Boundary terms in a cluster bound for the spinless t–V model on a two-dimensional net with hexagons and four sites per cell at n = 1/2

Spinless fermions move on an infinite two-dimensional lattice with sites A, B, C and D in each cell. Each cell's bonds, with the far end's cell offset in brackets, are of five types:
  α: A–C
  β: B–D, D–B(1,1)
  γ: C–D
  δ: A–A(0,1)
  ζ: D–D(0,1)
Coordination numbers are 3 for A, 2 for B and C, and 5 for D.

  H = Σ_bonds [−t T_ij + V q_i q_j],

with T_ij = c†_i c_j + h.c. and q_i = n_i − ½. Here t = 1 and V = 1. There are n = 1/2 fermions per site, or 2 per cell, and e is the ground-state energy per site.

Take the cluster A00 A01 B01 C01 D01 A02 C02 D02 A03, with sites numbered 1 to 9 in that order. Sites are named by position, so B10 is site B of cell (1,0). Which equalities between the means of equivalent operators raise its lower bound on e most, starting from equal weights?

Bounds are rounded outwards (lower ones down, upper ones up). Gaps and percentages come from the printed numbers.

Averaging a ground state over the lattice's symmetries keeps its energy and gives equivalent terms equal means. So if a cluster operator h has the same total coefficient, for each type of term, as one cell of H, then 4e = ⟨h⟩, which is at least the lowest level λ of h over all sectors of particle number. Particle–hole symmetry makes a chemical potential unnecessary. A cluster's means refer to the lowest state of h, or to a mixture if there are several. The cluster has the bonds α 24 67, β 35, γ 45 78, δ 12 26 69, ζ 58. Equal weights give
  h = −0.5(T_24 + T_45 + T_67 + T_78) − 2 T_35 − (1/3)(T_12 + T_26 + T_69) − T_58 + 0.5(q_2 q_4 + q_4 q_5 + q_6 q_7 + q_7 q_8) + 2 q_3 q_5 + (1/3)(q_1 q_2 + q_2 q_6 + q_6 q_9) + q_5 q_8,
and e ≥ −1.1633. The largest sector has 126 states. Some of the means that should agree are (uncertified)
  T_24 0.804, T_67 0.463;
  q_2 q_4 −0.179, q_6 q_7 −0.083;
  T_45 0.151, T_78 0.828;
  q_4 q_5 −0.020, q_7 q_8 −0.187;
  T_12 0.493, T_26 0.254, T_69 0.831;
  q_1 q_2 −0.090, q_2 q_6 −0.037, q_6 q_9 −0.188.

Upper bounds come from trial states. Uncorrelated sites, filled at random, have energy 0. A Hartree–Fock state in a doubled cell (densities that differ by up to 0.52 on equivalent sites) gives e ≤ −0.8372. Separate strips holding 11/12 of the bonds, in matrix-product states of bond dimension 50, give e ≤ −0.8040. A gap is the distance from a lower bound to −0.8372, relative to the energy 0.8372 gained over the uncorrelated sites.

If operators F and G are equivalent in the lattice, a multiple of F − G may be added to h, and the best one forces ⟨F⟩ = ⟨G⟩. For the five types of operator whose means disagree most, among simple ones on up to three orbitals, imposing just the most violated relation gives
  T_78 − T_45, with mean 0.677: e ≥ −1.1016;
  T_69 − T_26, with mean 0.577: e ≥ −1.1378;
  T_15 − T_89, with mean 0.411: e ≥ −1.1449;
  T_24 − T_67, with mean 0.341: e ≥ −1.1523;
  T_17 − T_49, with mean 0.169: e ≥ −1.1617.
Each step below makes such trials and keeps the best, reoptimizing all coefficients. An arrow is a translation, and ~ another symmetry.
step | F | G | their sites | ⟨F⟩, ⟨G⟩ before | both after | lower bound | its rise as a share of the starting gap
1 | T_78 | T_45 | C02 D02 → C01 D01 | 0.828, 0.151 | 0.285 | −1.1016 | 19%
2 | q_8 T_79 | q_5 T_46 | D02 C02 A03 → D01 C01 A02 | 0.152, 0.005 | 0.016 | −1.0929 | 2.7%
3 | T_12 | T_26 | A00 A01 → A01 A02 | 0.526, 0.240 | 0.340 | −1.0880 | 1.5%
4 | T_69 | T_12 | A02 A03 → A00 A01 | 0.497, 0.340 | 0.382 | −1.0862 | 0.6%
5 | q_4 q_8 | q_5 q_7 | C01 D02 ~ D01 C02 | 0.078, 0.019 | 0.022 | −1.0845 | 0.5%
6 | q_6 q_8 | q_2 q_5 | A02 D02 → A01 D01 | 0.060, 0.010 | 0.017 | −1.0818 | 0.8%
7 | T_15 | T_89 | A00 D01 ~ D02 A03 | −0.018, −0.323 | −0.028 | −1.0804 | 0.4%
8 | T_15 | T_28 | A00 D01 → A01 D02 | −0.028, −0.127 | −0.052 | −1.0795 | 0.3%
9 | q_8 T_27 | q_5 T_14 | D02 A01 C02 → D01 A00 C01 | 0.023, 0.006 | 0.012 | −1.0791 | 0.1%
10 | q_1 q_4 | q_2 q_7 | A00 C01 → A01 C02 | 0.045, 0.030 | 0.034 | −1.0788 | 0.1%
11 | q_1 q_8 | q_5 q_9 | A00 D02 ~ D01 A03 | 0.030, 0.006 | 0.008 | −1.0788 | 0%
12 | q_6 T_79 | q_2 T_46 | A02 C02 A03 → A01 C01 A02 | −0.125, −0.135 | −0.132 | −1.0786 | 0.1%

Steps 2, 5, 6, 7, 8, 9, 10, 11 and 12 bring in operators that h did not contain. Rounded to three decimals, the final certificate adds to h
  0.408(T_78 − T_45) + 0.172(q_8 T_79 − q_5 T_46) + 0.237(T_12 − T_26) + 0.139(T_69 − T_12) + 0.047(q_4 q_8 − q_5 q_7) + 0.461(q_6 q_8 − q_2 q_5) + 0.039(T_15 − T_89) + 0.051(T_15 − T_28) + 0.188(q_8 T_27 − q_5 T_14) + 0.096(q_1 q_4 − q_2 q_7) + 0.025(q_1 q_8 − q_5 q_9) + 0.112(q_6 T_79 − q_2 T_46).
With 0, 1, 2, … fermions the lowest levels are about 1.50, −2.15, −3.68, −4.314, −4.314, −4.314, −4.314, −3.68, −2.15, 1.50. The proved minimum gives e ≥ −4.3144/4 = −1.0786.

Optimizing the weights of H's terms imposes 8 relations and gives −1.0809. Whole families add to that:
family | more relations | lower bound | share of that gap closed
+ q_k T_ij | 46 | −1.0783 | 1.1%
+ q_i q_j | 12 | −1.0787 | 0.9%
+ T_ij | 4 | −1.0803 | 0.2%
+ the families on up to two orbitals together | 16 | −1.0784 | 1.0%
+ the families on up to three orbitals together | 62 | −1.0782 | 1.1%
The single families' largest mismatches at the optimized weights are q_5 T_79 0.003 against q_8 T_14 −0.120; q_1 q_8 0.156 against q_5 q_9 0.013; T_56 −0.035 against T_89 −0.219.
The last row took 6 s from a warm start, and the twelve chosen relations reach 99.5% of its gain over their starting point.

The gap 0.2410 of the best bound splits among the terms of H by the difference of their uncertified means:
term | coefficient per site | mean in the bound | in the best trial state | part of the gap
T_ij on α bonds | −0.25 | 0.7966 | 0.7473 | 0.012
q_i q_j on α bonds | 0.25 | −0.1781 | −0.1557 | 0.006
T_ij on β bonds | −0.5 | 0.8779 | 0.5017 | 0.188
q_i q_j on β bonds | 0.5 | −0.2042 | −0.1032 | 0.051
T_ij on γ bonds | −0.25 | 0.2621 | 0.4068 | −0.036
q_i q_j on γ bonds | 0.25 | −0.0399 | −0.0638 | −0.006
T_ij on δ bonds | −0.25 | 0.3812 | 0.3902 | −0.002
q_i q_j on δ bonds | 0.25 | −0.0674 | −0.0503 | 0.004
T_ij on ζ bonds | −0.25 | 0.3629 | 0.2815 | 0.020
q_i q_j on ζ bonds | 0.25 | −0.0603 | −0.0437 | 0.004

Result: −1.0782 ≤ e ≤ −0.8372, a gap of 29%. The lower bound comes from adding the families on up to three orbitals together, by a separate certificate that is not shown.